Ground state of 28 particles with the logarithmic repulsion −ln r in a 2D harmonic trap

28 identical classical particles move in 2 dimensions, each with the energy U = ρ²/2 at distance ρ from the centre. Each of the 378 pairs adds v = −ln r, with r the straight-line distance. Enclose the lowest energy E₀ over all configurations.

Bounds are rounded outwards (lower ones down, upper ones up). Gaps come from the printed bounds.

The tangent in r² at r = 5.3 gives v ≥ −1.1678 − 0.0178r² (rounded outwards). As Σ_pairs r² ≤ 28 Σρ², each particle is left with U − 0.4984ρ² ≥ 0, and E₀ ≥ −441.5. A regular 28-gon at ρ = 3.67 has the distances 0.822, 1.633, 2.424, 3.185, 3.905, 4.576, 5.19, 5.739, 6.215, 6.613, 6.928, 7.156, 7.294, 7.34. Unrounded, they give v = 0.1962, −0.4906, −0.8855, −1.158, −1.362, −1.521, −1.647, −1.747, −1.827, −1.889, −1.936, −1.968, −1.987, −1.993, with U = 6.73445, so E₀ ≤ −349.5.

The best of 600 numerical descents (one mirror line), with its particles grouped by ρ, and with distances and energies from the unrounded positions:
particles | ρ | azimuths φ (°) | nearest r | ΣU | Σv within
4 | 1.23 to 1.26 | 0 91 180 269 | 1.71 to 1.75 | 3.079 | −4.066
9 | 2.73 to 2.97 | 21 60 101 140 180 220 259 300 339 | 1.67 to 1.82 | 36.053 | −47.346
15 | 4.4 to 4.54 | 0 24 48 72 95 120 144 167 193 216 240 265 288 312 336 | 1.67 to 1.86 | 149.868 | −177.540
Pairs between rows add −37.463 (1 with 2), −89.842 (1 with 3), −202.177 (2 with 3). The total, verified and rounded up, gives E₀ ≤ −369.434.

Let K(x, x′) = Σ_m K_m(ρ, ρ′) cos m(φ − φ′). If each K_m is a positive semidefinite form in a few functions of ρ, then Σ_ij K, with i = j included, is a sum of squares. Subtracting it and sharing the one-body terms among the pairs gives E₀ ≥ 378 min [v − 2K(x, x′) + W(x) + W(x′)] with W = [U − K(x, x)]/27. With functions adapted to the trial configuration above, a semidefinite program picks K at sampled positions, and the minimum is then bounded rigorously on small cells, and far out by the growth of U. Its dual, the relaxed optimum, is a pair distribution that no configuration need have. The table gives its (uncertified) particle count and mean ρ in zones cut midway between the rows above. Gaps are relative to 28a|v′(a)| = 28.0, with a = 1.74 the median nearest distance.
functions for m = 0, 1, … | relaxed optimum | lower bound | gap | seconds
4 2 2 1 1 | 6.15 at 1.43, 5.67 at 3.29, 16.18 at 4.39 | −380.3 | 39% | 7.1
5 3 3 2 2 1 1 1 | 5.37 at 1.59, 7.83 at 3.03, 14.8 at 4.41 | −372.28 | 10% | 7.2
6 5 4 4 3 3 3 2 2 1 1 1 | 3.16 at 1.2, 9.29 at 2.69, 15.55 at 4.4 | −369.827 | 1.4% | 9.5
8 7 6 6 5 5 5 4 4 3 3 3 2 2 1 1 1 1 | 3.54 at 1.17, 9.27 at 2.77, 15.19 at 4.46 | −369.518 | 0.30% | 18
11 9 9 8 8 8 7 7 6 6 5 5 4 4 4 3 3 3 2 2 2 1 1 1 | 3.44 at 1.14, 9.31 at 2.76, 15.25 at 4.45 | −369.495 | 0.22% | 38

A harmonic costs nothing on a thin ring where its own sum vanishes. On the trial's largest row, the unrounded angles give Σ_ij cos m(φ − φ′) = 0.003, 0.0005, 0.0002, 0.02, 0.05, 0.07, 6×10⁻⁵, 2×10⁻⁵, 0.16, 0.17, 0.09, 0.0008, 0.02, 0.41 for m = 1 to 14. Of the best kernel's gap of 0.061 (with shares from unrounded values), 19% is the trial's Σ_ij K, led by m = 0 (6%) and m = 9 (4%). Passing from sampled positions to whole cells loses 62%, and the rest is pairs above the minimum.

The number n of particles with ρ < 2 is 4 in the trial and 3.44 in the best kernel's relaxed optimum. Once n is fixed, pairs with two, one or no particles there can have separate minima. For n = 4 a new kernel gives 6 × (−0.974904) + 96 × (−0.976946) + 276 × (−0.977729) ≥ −369.490. One more kernel is made for n = 0 to 3 together and one for n = 5 to 28 together (107 s in all), and each n takes the best bound from any kernel, the earlier ones included:
n | E, at least
0 to 1 | −369.419
2 | −369.454
3 | −369.491
4 | −369.490
5 | −369.460
6 | −369.411
7 to 28 | −369.362
Bounds above −369.434 rule out all but n = 2 to 5 for a ground state. In all, −369.491 ≤ E₀ ≤ −369.434, a gap of 0.20% against the tangent's 257%.